Building the Kantorovich potential of five electrons on 10 sites of a triangular lattice

A finite lattice model has five electrons, at most one per site. Along two unit vectors at 60°, the sites are A (2,0), B (2,1), C (1,2), D (2,2), E (3,2), F (4,2), G (0,3), H (1,3), J (2,3), K (3,3):

   A
    B
   C D E F
  G H J K

The Coulomb pair energy 120/r is rounded to w = 120, 69, 60, 45, 40, 35, 33 at squared distances r² = 1, 3, 4, 7, 9, 12, 13. The mean occupations are ρ = A 0.4, B 0.8, C 0.8, D 0.6, E 0.4, F 0.2, G 0.6, H 0.6, J 0.4, K 0.2. A plan is a mixture of configurations (lists of occupied sites) with these means, and V is the least mean repulsion of any plan. No quantum state with these occupations has less.

The pair energies are
    B   C   D   E   F   G   H   J   K
A 120  69  60  45  35  45  45  40  33
B     120 120  69  45  60  69  60  45
C         120  60  40 120 120  69  45
D             120  60  69 120 120  69
E                 120  45  69 120 120
F                      33  45  69 120
G                         120  60  40
H                             120  60
J                                 120

Given any potential u on the sites, call a configuration's repulsion minus its sum of u its net energy. If c is the lowest of the 252 net energies, averaging gives V ≥ c + Σ u_i ρ_i. Start from the Hartree potential Σ_{j≠i} w_ij ρ_j, rounded: u = A 289, B 363, C 408, D 451, E 358, F 264, G 332, H 410, J 385, K 307. The lowest is ADFGJ, with c = 591 − 289 − 451 − 264 − 332 − 385 = −1130, so V ≥ −1130 + 1859.6 = 729.6.

If every lowest configuration has at most k electrons in a set S, but ρ(S) > k, raising u on S by δ gains δ(ρ(S) − k), until a fuller configuration ties. Each step scans many sets for an S with a large gain. It lists the configurations that are lowest, then one that ties with them soonest and its present net energy. A site written twice counts double, and is raised by 2δ.
1. S = BCDEGHJ has ρ = 4.2 but gets 3 from ADFGJ. ADEGH has 4 there, at 738 − 289 − 451 − 358 − 332 − 410 = −1102, so δ = 28. Now u = (289, 391, 436, 479, 386, 264, 360, 438, 413, 307), c = −1214, V ≥ 763.2.
2. S = BCGH has ρ = 2.8 but gets at most 2 from ADEGH, ADFGJ. BCEGJ has 3 there, at 783 − 391 − 436 − 386 − 360 − 413 = −1203, so δ = 11. Now u = (289, 402, 447, 479, 386, 264, 371, 449, 413, 307), c = −1236, V ≥ 772.
3. S = BCD has ρ = 2.2 but gets at most 2 from ADEGH, BCEGJ, BDGHK. BCDGK has 3 there, at 808 − 402 − 447 − 479 − 371 − 307 = −1198, so δ = 38. Now u = (289, 440, 485, 517, 386, 264, 371, 449, 413, 307), c = −1312, V ≥ 779.6.
4. S = AB has ρ = 1.2 but gets 1 from BCDGK, BCEGJ, BDGHK. ABDGJ has 2 there, at 754 − 289 − 440 − 517 − 371 − 413 = −1276, so δ = 36. Now u = (325, 476, 485, 517, 386, 264, 371, 449, 413, 307), c = −1348, V ≥ 786.8.
5. S = ABCFGH has ρ = 3.4 but gets 3 from ABDGJ, BCDGK, BCEGJ, BDGHK. BDFGH has 4 there, at 741 − 476 − 517 − 264 − 371 − 449 = −1336, so δ = 12. Now u = (337, 488, 497, 517, 386, 276, 383, 461, 413, 307), c = −1384, V ≥ 791.6.
6. S = ACDEFGHJK has ρ = 4.2 but gets 4 from ABDGJ, BCDGK, BCEGJ, BDFGH, BDGHK. ACDHK has 5 there, at 741 − 337 − 497 − 517 − 461 − 307 = −1378, so δ = 6. Now u = (343, 488, 503, 523, 392, 282, 389, 467, 419, 313), c = −1408, V ≥ 792.8.
7. S = BCDHJ has ρ = 3.2 but gets 3 from ABDGJ, ACDHK, BCDGK, BCEGJ, BDFGH, BDGHK. BCDHK has 4 there, at 888 − 488 − 503 − 523 − 467 − 313 = −1406, so δ = 2. Now u = (343, 490, 505, 525, 392, 282, 389, 469, 421, 313), c = −1414, V ≥ 793.2.
8. S = ABCF has ρ = 2.2 but gets at most 2 from ABDGJ, ACDHK, BCDGK, BCDHK, BCEGJ, BDFGH, BDGHK. ABCEH has 3 there, at 786 − 343 − 490 − 505 − 392 − 469 = −1413, so δ = 1. Now u = (344, 491, 506, 525, 392, 283, 389, 469, 421, 313), c = −1416, V ≥ 793.4.
9. S = ABCCDGGHHJ has ρ = 6.2 but gets 6 from ABCEH, ABDGJ, ACDHK, BCDGK, BCDHK, BCEGJ, BDFGH. BCDGJ has 7 there, at 918 − 491 − 506 − 525 − 389 − 421 = −1414, so δ = 2. Now u = (346, 493, 510, 527, 392, 283, 393, 473, 423, 313), c = −1428, V ≥ 793.8.

The lowest configurations can now be mixed into ρ, and such a plan attains the bound:
probability | configuration | repulsion | sum of u
0.2 | ABCEH | 120 + 69 + 45 + 45 + 120 + 69 + 69 + 60 + 120 + 69 = 786 | 2214
0.2 | ACDHK | 69 + 60 + 45 + 33 + 120 + 120 + 45 + 120 + 69 + 60 = 741 | 2169
0.2 | BCDGJ | 120 + 120 + 60 + 60 + 120 + 120 + 69 + 69 + 120 + 60 = 918 | 2346
0.2 | BCEGJ | 120 + 69 + 60 + 60 + 60 + 120 + 69 + 45 + 120 + 60 = 783 | 2211
0.2 | BDFGH | 120 + 45 + 60 + 69 + 60 + 69 + 120 + 33 + 45 + 120 = 741 | 2169
Hence V = 0.2·786 + 0.2·741 + 0.2·918 + 0.2·783 + 0.2·741 = 793.8, which is 135.96 below the mean field, Σ_{i<j} w_ij ρ_i ρ_j = 929.76. Relative to that 135.96, the gap was 47% initially, 16% after step 2, 1.6% after step 5, 0.44% after step 7 and 0.29% after step 8.

A state with this density exceeds V by its mean net energy above c. The next configurations are ACDGJ (1 above), BCDFH (1 above), BDGHK (1 above), BCFGJ (2 above), ACDFH (3 above) and BCFHJ (3 above). So any state with this density, quantum or classical, whose repulsion is at most 793.9 has at least 90% of its probability on the eight lowest ones.